Effective mass along ∇x from the ground state's density, in a monoclinic lattice with space group Pc

In the infinite continuum, H = −∇² + (∇²√ρ)/√ρ has ground state √ρ, where

ρ = 1 − 0.15 C₁ + 0.5 C₂ + 0.5 C₃ + 0.25 C₄
C₁ = cos y
C₂ = cos x
C₃ = sin x cos y
C₄ = sin y cos z

The coordinates are the phases of the reciprocal basis vectors, in which ∇² = ∂x² + 0.5∂x∂z + 0.75∂y² + 2∂z². For small k along ∇x the lowest band is φ|k|². Bound φ = m/m*, which is also a mean-field condensate's superfluid fraction at this density.

Bounds are rounded outwards (lower ones down, upper ones up). Percentages come from the printed numbers.

For periodic u, the state √ρ exp(iκ(x + u)) has energy κ²J, where J = ⟨ρ|∇(x + u)|²⟩ is a mean over the cell. The best u is exact to order κ², so φ = min J. Subdividing the cell proves 0.08 ≤ ρ ≤ 1.92, so φ ≥ 0.08. By Cauchy–Schwarz, any conserved current also gives a lower bound. A uniform one gives φ ≥ 1/⟨1/ρ⟩ ≥ 0.70. At fixed x, ρ averages to 1 + 0.5 cos x, so the best u(x) gives the harmonic mean of that, φ ≤ 0.87.

Any u has a residual r = ∇·ρ∇(x + u), and correcting it would lower J by exactly ⟨r (−∇·ρ∇)⁻¹ r⟩. Replacing ρ there by its extremes puts the minimum between J − R/0.08 and J − R/1.92, where R = ⟨r (−∇²)⁻¹ r⟩. These 17 waves are needed, with −∇²f = tf:

wave | t | mean square
f₁ = sin x | 1 | 1/2
f₂ = cos x cos y | 1.75 | 1/4
f₃ = sin y sin z | 2.75 | 1/4
f₄ = cos y | 0.75 | 1/2
f₅ = cos x | 1 | 1/2
f₆ = sin x cos y | 1.75 | 1/4
f₇ = sin(x − z) sin y | 3.25 | 1/4
f₈ = sin 2x | 4 | 1/2
f₉ = cos x cos 2y | 4 | 1/4
f₁₀ = sin(x + z) sin y | 4.25 | 1/4
f₁₁ = cos 2x cos y | 4.75 | 1/4
f₁₂ = sin 2y sin z | 5 | 1/4
f₁₃ = cos(x − z) sin 2y | 5.5 | 1/4
f₁₄ = cos(x + z) sin 2y | 6.5 | 1/4
f₁₅ = sin 2x cos 2y | 7 | 1/4
f₁₆ = sin 2z | 8 | 1/2
f₁₇ = cos 2y sin 2z | 11 | 1/4

∇x·∇C₁ = 0, ∇x·∇C₂ = −f₁, ∇x·∇C₃ = f₂ and ∇x·∇C₄ = −0.25 f₃. So u = 0 has r = −0.5 f₁ + 0.5 f₂ − 0.0625 f₃ and R = 0.5²×(1/2)/1 + 0.5²×(1/4)/1.75 + 0.0625²×(1/4)/2.75 ≈ 0.1611, giving −1.02 ≤ φ ≤ 0.92, which gains nothing from below. Next vary u in f₁, f₂ and f₃.

−∇·(C₁∇f₁) = f₆
−∇·(C₂∇f₁) = f₈
−∇·(C₃∇f₁) = −f₁₁
−∇·(C₄∇f₁) = (3/8) f₇ + (5/8) f₁₀
−∇·(C₁∇f₂) = (1/2) f₅ + (5/4) f₉
−∇·(C₂∇f₂) = (3/8) f₄ + (11/8) f₁₁
−∇·(C₃∇f₂) = (1/2) f₈ + (7/8) f₁₅
−∇·(C₄∇f₂) = (9/16) f₁₃ + (11/16) f₁₄
−∇·(C₁∇f₃) = (7/4) f₁₂
−∇·(C₂∇f₃) = −(5/4) f₇ + (3/2) f₁₀
−∇·(C₃∇f₃) = (13/16) f₁₃ − (15/16) f₁₄
−∇·(C₄∇f₃) = f₁₆ − (11/8) f₁₇

With coefficients c₁, c₂ and c₃, J = 1 + 0.5 c₁ − 0.25 c₂ + 0.03125 c₃ + 0.5 c₁² + 0.4375 c₂² + 0.6875 c₃². Near its minimum, u = −0.5 f₁ + 0.29 f₂ − 0.02 f₃ has J ≈ 0.839 and
r = −0.0075 f₂ − 0.0075 f₃ − 0.054375 f₄ + 0.02175 f₅ − 0.075 f₆ + 0.034375 f₇ + 0.1775 f₈ + 0.054375 f₉ + 0.093125 f₁₀ − 0.449375 f₁₁ − 0.00525 f₁₂ − 0.03265625 f₁₃ − 0.05921875 f₁₄ − 0.126875 f₁₅ + 0.005 f₁₆ − 0.006875 f₁₇.
Then R ≈ 0.01914 (its largest parts being 56% from f₁₁, 21% from f₈ and 10% from f₄), so 0.59 ≤ φ ≤ 0.83. The best u has the symmetry of ∇x·∇ρ, and all such waves up to a cutoff give:

symmetrized waves in u | J ≤ | φ ≥ | φ ≤ | width/(1 − φ) | time
7 with t ≤ 2.75 | 0.84 | 0.62 | 0.83 | 112% | 1 ms
18 with t ≤ 4.75 | 0.818 | 0.772 | 0.816 | 23% | 13 ms
45 with t ≤ 8.75 | 0.817 | 0.785 | 0.815 | 16% | 1 ms
104 with t ≤ 14.75 | 0.8130 | 0.8061 | 0.8127 | 3.5% | 15 ms
239 with t ≤ 26.75 | 0.81212 | 0.81110 | 0.81208 | 0.52% | 17 ms
469 with t ≤ 41 | 0.81200 | 0.81176 | 0.81199 | 0.12% | 63 ms

So 1.23154 ≤ m*/m ≤ 1.23190. Second order in ρ − 1 gives 1 − 0.1611, which is provably too high, by about 14% of 1 − φ. Along ∇y, φ lies in [0.950, 0.951], so that direction is lighter. Along ∇z, φ lies in [0.980, 0.981], so that direction is lighter.

Changing the modulation gives:

ρ | second order | certified φ
1 − 0.075 C₁ + 0.25 C₂ + 0.25 C₃ + 0.125 C₄ | 0.960 | [0.958, 0.959]
1 + 0.5 C₂ + 0.5 C₃ + 0.25 C₄ | 0.839 | [0.815, 0.816]
1 − 0.15 C₁ + 0.5 C₃ + 0.25 C₄ | 0.964 | [0.961, 0.962]
1 − 0.15 C₁ + 0.5 C₂ + 0.25 C₄ | 0.875 | [0.863, 0.864]
1 − 0.15 C₁ + 0.5 C₂ + 0.5 C₃ | 0.839 | [0.814, 0.815]